Ising model on the centred square lattice, with J₁, J₂, J₂′, J₃′ and h

The infinite centred square lattice consists of the integer points (x, y), of type A where x + y is even and B where it is odd, with metric R² = x² + y². Each site has a spin σ = ±1, and H = Σ J σᵢσⱼ − Σ h σᵢ, counting each pair once, with couplings labelled by symmetry class.

class | R² | example | pairs per site
1 | 1 | (0,0) to (1,0), A–B | 2
2 | 2 | (0,0) to (1,1), A–A | 1
2′ | 2 | (1,0) to (0,1), B–B | 1
3′ | 4 | (−1,0) to (1,0), B–B | 1

Bound the ground-state energy per site, E₀, for (J₁, J₂, J₂′, J₃′, h) = (3, 1, 2, 1, 1), (5, 3, 3, 1, 23) and (10, 6, 1, 4, 5).

With spatial averages M = ⟨σ⟩ and C = ⟨σᵢσⱼ⟩, the energy per site is E = 2J₁C₁ + J₂C₂ + J₂′C₂′ + J₃′C₃′ − (1/2)hM_A − (1/2)hM_B. An inequality that holds in every state of a small cluster can be averaged over all the cluster's symmetry images. That makes it a linear constraint on these moments in any configuration, periodic or not. Below, a, b, c, … are the values on a cluster's sites, in order, and brackets give the classes of their pairs. Each step adds a constraint that the last optimum violates, and minimizes E again. The steps were picked from a wider search, with the final certificate known.

For (3, 1, 2, 1, 1), E = −(1/2)M_A − (1/2)M_B + 6C₁ + C₂ + 2C₂′ + C₃′. Term by term, E ≥ −11 at the moments (M_A, M_B, C₁, C₂, C₂′, C₃′) = (1, 1, −1, −1, −1, −1).
On the pair a (0,0), b (1,0) [types AB; in class 1], L₁ = ⟨(1−a)(1−b)⟩ = 1 − M_A − M_B + C₁ ≥ 0. It was −2 at the last optimum; now linear programming gives E ≥ −10 at (1, −1, −1, −1, −1, −1).
On (0,0), (1,1) [types AA; in class 2], L₂ = ⟨(1−a)(1−b)⟩ = 1 − 2M_A + C₂ ≥ 0. It was −2, but (0, 0, −1, −1, −1, −1) still reaches −10.
On the right triangle a (0,0), b (1,0), c (0,1) [types ABB; ab, ac in class 1; bc in 2′], ⟨(a+b+c)²⟩ = 3 + 4C₁ + 2C₂′ ≥ 1, as the sum is odd, so L₃ = 1 + 2C₁ + C₂′ ≥ 0. It was −2; now E ≥ −6 at (0, 0, −1, −1, 1, −1).
On (−1,0), (0,0), (1,0) [types BAB; ab, bc in 1; ac in 3′], (a+b+c)² ≥ 1 gives L₄ = 1 + 2C₁ + C₃′ ≥ 0. It was −2; now E ≥ −9/2 at (0, 1, 0, −1, −1, −1).
On (1,0), (0,1) [types BB; in class 2′], L₅ = ⟨(1−a)(1−b)⟩ = 1 − 2M_B + C₂′ ≥ 0. It was −2; now E ≥ −17/4 at (0, 1/2, −1/2, −1, 0, 0).
On (0,0), (1,0), (1,1) [types ABA; ab, bc in 1; ac in 2], (a+b+c)² ≥ 1 gives L₆ = 1 + 2C₁ + C₂ ≥ 0. It was −1; now E ≥ −4 at (0, 0, 0, −1, −1, −1).
On (−1,0), (1,0), (0,1) [types BBB; ac, bc in 2′; ab in 3′], (a+b+c)² ≥ 1 gives L₇ = 1 + 2C₂′ + C₃′ ≥ 0. It was −2; now E ≥ −11/3 at (1/3, 1/3, −1/3, −1/3, −1/3, −1/3).
On the square a (0,0), b (1,0), c (0,1), d (1,1) [types ABBA; ab, ac, bd, cd in 1; ad in 2; bc in 2′], ⟨(a+b+c+d−1)²⟩ = 5 − 4M_A − 4M_B + 8C₁ + 2C₂ + 2C₂′ ≥ 1, so L₈ = 2 − 2M_A − 2M_B + 4C₁ + C₂ + C₂′ ≥ 0. It was −4/3; now E ≥ −10/3 at (1/3, −1/3, −1/3, −1/3, −1/3, −1/3).
On the centred square a (0,−1), b (−1,0), c (0,0), d (1,0), e (0,1) [types BBABB; ac, bc, cd, ce in 1; ab, ad, be, de in 2′; ae, bd in 3′], ⟨(a+b+c+d+e)²⟩ = 5 + 8C₁ + 8C₂′ + 4C₃′ ≥ 1, so L₉ = 1 + 2C₁ + 2C₂′ + C₃′ ≥ 0. It was −2/3; now E ≥ −3 at (1/2, −1/2, −1/2, 0, 0, 0).
The certificate is E + 3 = (3/4)L₃ + (1/2)L₄ + (3/4)L₆ + (1/4)L₈ + (1/2)L₉, in which no term is negative. From above, a search of periodic cells suggests σ = −1 only where 2x + y ≡ 0, 1 mod 4 (8-site cell). Per cell 12 of 16, 4 of 8, 4 of 8 and 4 of 8 pairs are antiparallel, and the moments are (0, 0, −1/2, 0, 0, 0), so E₀ = −3.
Relative to the ordering energy (a uniformly random configuration’s energy minus this one’s), 3, the gap went 267%, 233%, 233%, 100%, 50%, 42%, 33%, 22%, 11%, 0, and dropping one constraint reopens it to 25% (L₃), 33% (L₄), 25% (L₆), 8.3% (L₈) or 11% (L₉). The simpler choice of σ = +1 on type A and σ = −1 on type B has moments (1, −1, −1, 1, 1, 1), so the certificate's nonzero term is L₉ = 2, and it lies (1/2)·2 = 1 above the lower bound.

For (5, 3, 3, 1, 23), E = −(23/2)M_A − (23/2)M_B + 10C₁ + 3C₂ + 3C₂′ + C₃′. With L₁ to L₉, E ≥ −25/2 at (1/2, 1/2, 0, 0, 0, −1).
On (−1,0), (1,0) [types BB; in class 3′], L₁₀ = ⟨(1−a)(1−b)⟩ = 1 − 2M_B + C₃′ ≥ 0. It was −1; now E ≥ −71/6 at (2/3, 1/3, 0, 1/3, −1/3, −1/3).
On the sites of L₉, ⟨(a+b+c+d+e−2)²⟩ = 9 − 4M_A − 16M_B + 8C₁ + 8C₂′ + 4C₃′ ≥ 1, so L₁₁ = 2 − M_A − 4M_B + 2C₁ + 2C₂′ + C₃′ ≥ 0. It was −1; now E ≥ −67/6 at (1/3, 2/3, 0, −1/3, 1/3, 1/3).
On a (0,−1), b (2,−1), c (0,0), d (1,0), e (2,0), f (0,1), g (1,1), k (2,1) [types BBABABAB], add these lines, whose means follow the arrows:
  −5(c + e) − 6g → −16M_A
  −(a + b) − 6(d + f + k) → −20M_B
  2(cd + cf + de + dg + ek + fg + gk) + ac + be → 16C₁
  2(cg + eg) → 4C₂
  2(df + dk) → 4C₂′
  2fk + af + bk → 4C₃′
  ck + ef − (ae + bc) → 0, in a further class 4, with R² = 5
Over 2⁸ states the least sum is −16, so L₁₂ = 4 − 4M_A − 5M_B + 4C₁ + C₂ + C₂′ + C₃′ ≥ 0. It was −1/3; now E ≥ −11 at (1/2, 1/2, 0, 0, 0, 1/2).
The certificate is E + 11 = 4L₁ + (7/4)L₂ + (3/4)L₅ + (3/4)L₈ + (1/2)L₁₁ + (1/2)L₁₂. Take σ = −1 only where 2x + y ≡ 0 mod 4 (8-site cell). Per cell 8 of 16, 4 of 8, 4 of 8 and 2 of 8 pairs are antiparallel, which matches the optimum, so E₀ = −11.
Relative to the ordering energy, 11, the gap went 14%, 7.6%, 1.5%, 0, and dropping one constraint reopens it to 12% (L₁), 21% (L₂), 3.0% (L₅), 9.1% (L₈), 2.7% (L₁₁) or 1.5% (L₁₂). For general couplings the multipliers are (2J₂′ + h − 6J₂ − 3J₃′)/2 on L₁, (6J₂′ + h − 4J₁ − 2J₂ − J₃′)/8 on L₂, (6J₂ + h − 4J₁ − 2J₂′ − 9J₃′)/8 on L₅, (4J₁ + 2J₂ + 2J₂′ − 3J₃′ − h)/8 on L₈, (2J₂′ + J₃′ − 2J₂)/2 on L₁₁ and (2J₂ − 2J₂′ + J₃′)/2 on L₁₂. Varying h alone, the proof holds for 17 ≤ h ≤ 29.

For (10, 6, 1, 4, 5), E = −(5/2)M_A − (5/2)M_B + 20C₁ + 6C₂ + C₂′ + 4C₃′. With L₁ to L₁₂, E ≥ −65/6 at (1/6, 1/6, −1/6, −2/3, 0, −2/3).
On a (0,−1), b (1,−1), c (0,0), d (1,0), e (2,0), f (0,1), g (1,1), k (2,1) [types BAABABAB], add:
  −(b + c + e + g) → −4M_A
  −(a + d + f + k) → −4M_B
  ab + ac + bd + cd + cf + de + dg + ek + fg + gk → 10C₁
  bc + cg + eg → 3C₂
  −df → −C₂′
  af + fk → 2C₃′
Over 2⁸ states the least sum is −6, so L₁₃ = 6 − 4M_A − 4M_B + 10C₁ + 3C₂ − C₂′ + 2C₃′ ≥ 0. It was −1/3; now E ≥ −85/8 at (1/4, 0, −1/4, −1/2, 0, −1/2).
On a (0,0), b (1,0), c (2,0), d (−1,1), e (0,1), f (1,1), g (2,1), k (0,2), l (1,2) [types ABAABABAB], add:
  −(c + k) − 2f → −4M_A
  −(b + e + g + l) → −4M_B
  5(bf + fl) + 4fg + 3(de + ef + ek) + 2(bc + cg + kl) + ae → 30C₁
  4fk + 3cf + ad + af + dk → 10C₂
  2(bg + gl) → 4C₂′
  3bl + 2eg → 5C₃′
  ak − df → 0, in a further class 3, with R² = 4
  bk + ce + cl + gk − 2(bd + dl) → 0, in class 4
Over 2⁹ states the least sum is −15, so L₁₄ = 15 − 4M_A − 4M_B + 30C₁ + 10C₂ + 4C₂′ + 5C₃′ ≥ 0. It was −1; now E ≥ −103/10 at (2/5, −1/5, −2/5, −1/5, 1/5, −1/5).
The certificate is E + 103/10 = (71/40)L₄ + (37/20)L₆ + (3/10)L₁₃ + (13/40)L₁₄. Take σ = −1 only at (0,0), (1,0), (3,0), (2,1), (0,2), (2,2), (1,3), (0,4), (0,5), with periods (4,−2), (2,4) (20-site √10×√10 cell). Per cell 28 of 40, 12 of 20, 8 of 20 and 12 of 20 pairs are antiparallel, and the moments are (0, 1/5, −2/5, −1/5, 1/5, −1/5), so E₀ = −103/10.
Relative to the ordering energy, 103/10, the gap went 5.2%, 3.2%, 0, and dropping one constraint reopens it to 29% (L₄), 10% (L₆), 4.4% (L₁₃) or 3.2% (L₁₄). The simpler choice of σ = −1 only where 2x + y ≡ 0, 1 mod 4 (8-site cell) has moments (0, 0, −1/2, 0, 0, 0), so the certificate's nonzero term is L₁₃ = 1, and it lies (3/10)·1 = 3/10 above the lower bound.

The searches whose results were kept took 1 s.